Building a superpotential for a Gaussian shell in four dimensions, one function at a time

In the continuum in four dimensions, H = −∇² + V(r) (ħ = 1, mass ½), with V(r) = −2e^(−(r − 5)²). Bound the lowest level E with ℓ = 0 and with ℓ = 2 by factorizing H. Errors are relative to the binding energy.

Bounds are rounded outwards (lower ones down, upper ones up). Errors come from the printed numbers, unless stated otherwise.

For ℓ = 0 and any φ(r), let A = d/dr − 3/(2r) + φ. On reduced radial functions H = A†A + L, where L = V + φ′ + 3φ/r − φ², so E ≥ inf L (Barta), as A†A ≥ 0. If the solution of Au = 0 has a finite norm and energy, it gives the upper bound ⟨L⟩. Maximizing inf L is a convex problem. Of 27 candidate terms, each step adds the one that does best and can be rounded and proved in interval arithmetic, with near ties going to the shorter formula. A few of the others, picked by rank, are compared with it, using unrounded and uncertified optima. The tables give each step's bounds, L at a few radii, and the time to round and prove the lower bound. Errors are measured from the middle of the node count's interval.

1. Alone, r/(400 + r²) leaves an error of 101%. Using r/√(400 + r²) instead would make it about the same, and using r e^(−0.0025r²) instead would make it about the same. With φ = 32r/(400 + r²), L = −2e^(−(r − 5)²) + 128/(400 + r²) − 1088r²/(400 + r²)² ≥ −1.85, tightest at r ≈ 5.0. Here u = r^(3/2) (400 + r²)⁻¹⁶.
2. Adding r e^(−0.04r²) removes 14% of the error. That gain would be 90% as large with r/(4 + r²), under 1% with 1/√r and under 1% with a constant. With φ = 55r/(400 + r²) − 0.2r e^(−0.04r²), L = −0.8e^(−0.04r²) + 0.016r²e^(−0.04r²) − 0.04r²e^(−0.08r²) − 2e^(−(r − 5)²) + 220/(400 + r²) + 22r²e^(−0.04r²)/(400 + r²) − 3135r²/(400 + r²)² ≥ −1.723, tightest at r ≈ 5.0 and 21. Here u = r^(3/2) (400 + r²)^(−55/2) exp(−2.5e^(−0.04r²)).
3. Adding r e^(−0.2r) removes 30% of the error. That gain would be 97% as large with r/(25 + r²), 17% with r/√(25 + r²) and under 1% with 1/r. With φ = −56r/(400 + r²) − 1.5r e^(−0.04r²) + 1.98r e^(−0.2r), φ′ = 56(20 + r)(r − 20)/(400 + r²)² + (0.12r² − 1.5)e^(−0.04r²) + 0.396(5 − r)e^(−0.2r) and L ≥ −1.483, tightest at r ≈ 5.0, 9.4 and 31.

A validated node count gives −0.9211 < E < −0.9210.
step | lower | error | upper | error | L(3) | L(4.2) | L(5) | L(5.9) | L(8) | time
1 | −1.85 | 101% | −0.554 | 40% | 0.218 | −0.858 | −1.849 | −0.796 | −0.048 | 20 ms
2 | −1.723 | 87% | −0.718 | 22% | 0.037 | −0.814 | −1.723 | −0.670 | −0.221 | 50 ms
3 | −1.483 | 61% | u ∉ L² | – | −0.401 | −0.803 | −1.480 | −0.519 | −1.063 | 80 ms

Refitting without one term multiplies the final unrounded error by 1.1 (r/(400 + r²)), 1.5 (r e^(−0.04r²)) and 1.4 (r e^(−0.2r)). At step 3 the dual optimum (uncertified), the lowest-energy distribution that these terms can't rule out, puts probabilities 0.870, 0.115 and 0.015 at r ≈ 4.95, 9.49 and 31.3. Its ⟨r⟩ ≈ 5.87 and ⟨V⟩ ≈ −1.74 compare with the true 5.02 and −1.31.

For ℓ = 2, L = V + φ′ + 7φ/r − φ².

1. Alone, r e^(−0.0025r²) leaves an error of 138%. Using r/(400 + r²) instead would make it about the same, and using r e^(−0.05r) instead would make it about the same. With φ = 0.16r e^(−0.0025r²), L = 1.28e^(−0.0025r²) − 0.0008r²e^(−0.0025r²) − 0.0256r²e^(−0.005r²) − 2e^(−(r − 5)²) ≥ −1.389, tightest at r ≈ 5.1.

A validated node count gives −0.5844 < E < −0.5843.
step | lower | error | upper | error | L(3) | L(4.4) | L(5.1) | L(6) | L(8) | time
1 | −1.389 | 138% | u ∉ L² | – | 0.988 | −0.640 | −1.385 | −0.362 | −0.143 | 20 ms